Second-order bounds on the π population of C2 in divinyl ketone

Divinyl ketone, C₅H₆O, is the planar all-trans zigzag CH₂–CH–C(O)–CH–CH₂, numbered 1 to 5 in that order, with O6 on C3. Its chain bonds lie in the yz plane at ±30° to +y, with the even atoms towards +z, and all its angles are 120°. Its bonds, and their symmetric copies, are C1–C2 = 1.34, C2–C3 = 1.50, C3–O6 = 1.22 and C–H = 1.09 Å. Ĥ is the Coulomb Hamiltonian of 6 π electrons (38 more are frozen) in 6 orbitals: π₁² π₂² π₃² of Hartree–Fock (RHF) in cc-pVDZ, and the 3 virtual π combinations closest to the STO-3G space. Its rounded integrals define a finite-basis problem, not the continuum one. Energies are in Eh, with totals counted from E(RHF) = −267.671 Eh. The Fock levels are π₁ −0.544 (45% on O6), π₂ −0.385 (26% each on C2 and C4), π₃ −0.379 (24% on O6), π₄ 0.161 (28% on C3), π₅ 0.276 (26% each on C1 and C5) and π₆ 0.402 (35% on C3). Percentages are uncertified weights of orbitals on atoms and, below, of vectors in excitations i → a of the RHF determinant (only the largest are listed).

ψ is the lowest of 95 ¹A₁ states (in C₂v), and A is the π population of C2, the number of electrons in its atomic orbital, averaged over its C₂v images. Operators are projected on these states. Atomic orbitals are the valence STO-3G functions, projected on the active orbitals and Löwdin-orthogonalized. Enclose ⟨A⟩ in ψ with a width quadratic in the error of the trial states φ: the normalized Møller–Plesset wavefunctions through a given order. A sharp floor under the second level may be used. Bounds are rounded outwards. Widths are taken from the printed bounds; other table entries, intermediate steps and diagnostics use unrounded values.

As exceptions, shares of the width and ratios quoted in the text come from the printed numbers. The bound s on the sine of φ's angle to ψ is rounded up.

The one-electron matrix of A has the rounded eigenvalues 0 (×4), 0.5 (×2). Filling the unrounded ones from either end with 3 pairs gives A₋ = 0 ≤ A ≤ A₊ = 2. The second ¹A₁ level (57% π₃ → π₄), rounded down, is β = 0.278. A verified Cholesky factorization of Ĥ − β plus a rank-one term proves that only ψ lies below it (this step needs the whole matrix, and is not timed below). Let E and a be the means in φ, r = (Ĥ − E)φ, σ = ‖r‖ and f = (A − a)φ. By Temple and Eckart, the sine of φ's angle to ψ is at most s = σ/√(σ² + (β − E)²).

For x ⊥ φ, subtracting [Ĥ, |x⟩⟨φ| − |φ⟩⟨x|] from A leaves ⟨A⟩ unchanged since ψ is an eigenstate (the hypervirial theorem). In φ, the mean becomes a′ = a − 2⟨r, x⟩ and the spread ρ = ‖f − Kx‖, where K is Ĥ − E projected off φ. Splitting ψ along and across φ then puts ⟨A⟩ between a′ ∓ 2sρ + s²(A∓ − a′ ∓ 2σ‖x‖), and solving Kx ≈ f removes the term linear in s.

Order 4 has E = −0.0764 and σ = 0.01883, so s = 0.01883/√(0.01883² + 0.3544²) ≈ 0.0531. It has a = 1.03451, ‖f‖ = 0.4128 and ⟨r, f⟩ = 0.000516. On f, K has mean 0.54242 and root mean square 0.54973, so the best multiple is x = (0.54242/0.54973²) f = 1.79 f, with ρ = 0.4128×√(1 − (0.54242/0.54973)²) ≈ 0.0671. With x minimizing ρ among m vectors f, Kf, …:
m | ms | ρ | ‖x‖ | a′ | 2sρ | lower | upper
0 | – | 0.413 | 0 | 1.03451 | 0.0438 | 0.987 | 1.082
1 | 0.6 | 0.0671 | 0.741 | 1.03265 | 0.00712 | 1.022 | 1.043
2 | 2 | 0.0235 | 0.780 | 1.03199 | 0.00249 | 1.026 | 1.038
4 | 4 | 0.00684 | 0.789 | 1.03152 | 0.000726 | 1.0278 | 1.0351
8 | 6 | 0.000278 | 0.791 | 1.03139 | 2.95×10⁻⁵ | 1.0283 | 1.0343
16 | 8 | 6.95×10⁻⁷ | 0.791 | 1.03139 | 7.38×10⁻⁸ | 1.0284 | 1.0342

At m = 8 the bounds are 1.03139 − 2.95×10⁻⁵ − 0.00281×(1.031 + 0.030) and 1.03139 + 2.95×10⁻⁵ + 0.00281×(0.969 + 0.030). The two terms in ρ are then 0.98% of the width, against 92% at m = 0. The last x is 50% π₂ → π₅, 22% π₃ → π₆ and 11% π₃ → π₄, and its largest contributions to a′ − a are −0.00062 (π₃ → π₄), −0.00053 (π₂ → π₅) and −0.00046 (π₂² π₃ → π₄ π₅²).

Diagonalization gives 1.031409, from which these errors are counted. Each row uses the first m within 15% of its best width, and the last column divides its width by 0.0256, the distance from RHF's 1.0570 to the uncertified true 1.0314 (A₋ or A₊ marks a bound no better than that):
φ | dimension | σ | s | error of a | of the last a′ | width at m = 0 | m used | lower | upper | relative width
RHF | 1 | 0.245 | 0.662 | 0.026 | −0.0087 | 2.0 | 2 | 0.2 | 1.8 | 62
order 1 | 31 | 0.110 | 0.309 | 0.023 | −0.0026 | 0.76 | 4 | 0.90 | 1.15 | 9.8
order 2 | 89 | 0.0585 | 0.165 | 0.014 | −0.00066 | 0.35 | 4 | 0.997 | 1.064 | 2.6
order 3 | 95 | 0.0331 | 0.0932 | 0.0072 | −0.00013 | 0.18 | 8 | 1.021 | 1.041 | 0.78
order 4 | 95 | 0.0188 | 0.0531 | 0.0031 | −1.8×10⁻⁵ | 0.095 | 8 | 1.0283 | 1.0343 | 0.23
order 6 | 95 | 0.00567 | 0.0160 | 0.00028 | 1.3×10⁻⁷ | 0.028 | 8 | 1.03113 | 1.03167 | 0.021
order 8 | 95 | 0.00148 | 0.00419 | −8.5×10⁻⁵ | 7.7×10⁻⁸ | 0.0070 | 8 | 1.031389 | 1.031428 | 0.0015

From order 1 to order 8, s falls 74-fold, the plain width 110-fold and the corrected one 6400-fold. The RHF value, 1.0570188, is first excluded by order 3, and order 8 proves that correlation in this space lowers ⟨A⟩ by 0.025590 to 0.025630. Of the uncertified shift, −0.0256, changes of occupation (chiefly π₁ −0.052, π₂ −0.071, π₃ −0.080, π₄ +0.092 and π₅ +0.067) supply −0.0093. The other −0.0163 is off-diagonal, A_pq times the density matrix, with its largest terms from π₃–π₄ (2×0.0992×(−0.0743) ≈ −0.015), π₂–π₅ (2×0.250×(−0.0170) ≈ −0.0085) and π₃–π₆ (2×0.190×0.0191 ≈ 0.0073).

Changing C2–C3 from 1.50 Å, with new orbitals, order 8 gives:
C2–C3 | RHF | range | s | m | ρ | a′ | lower | upper
1.30 Å | 1.076 | [0, 2] | 0.0072 | 16 | 1.1×10⁻⁶ | 1.03942 | 1.03936 | 1.03947
1.70 Å | 1.042 | [0, 2] | 0.0033 | 8 | 6.2×10⁻⁵ | 1.023394 | 1.023382 | 1.023405
1.80 Å | 1.036 | [0, 2] | 0.0031 | 8 | 4.7×10⁻⁵ | 1.019905 | 1.019895 | 1.019915

So ⟨A⟩ falls at each step from 1.30 Å to 1.80 Å.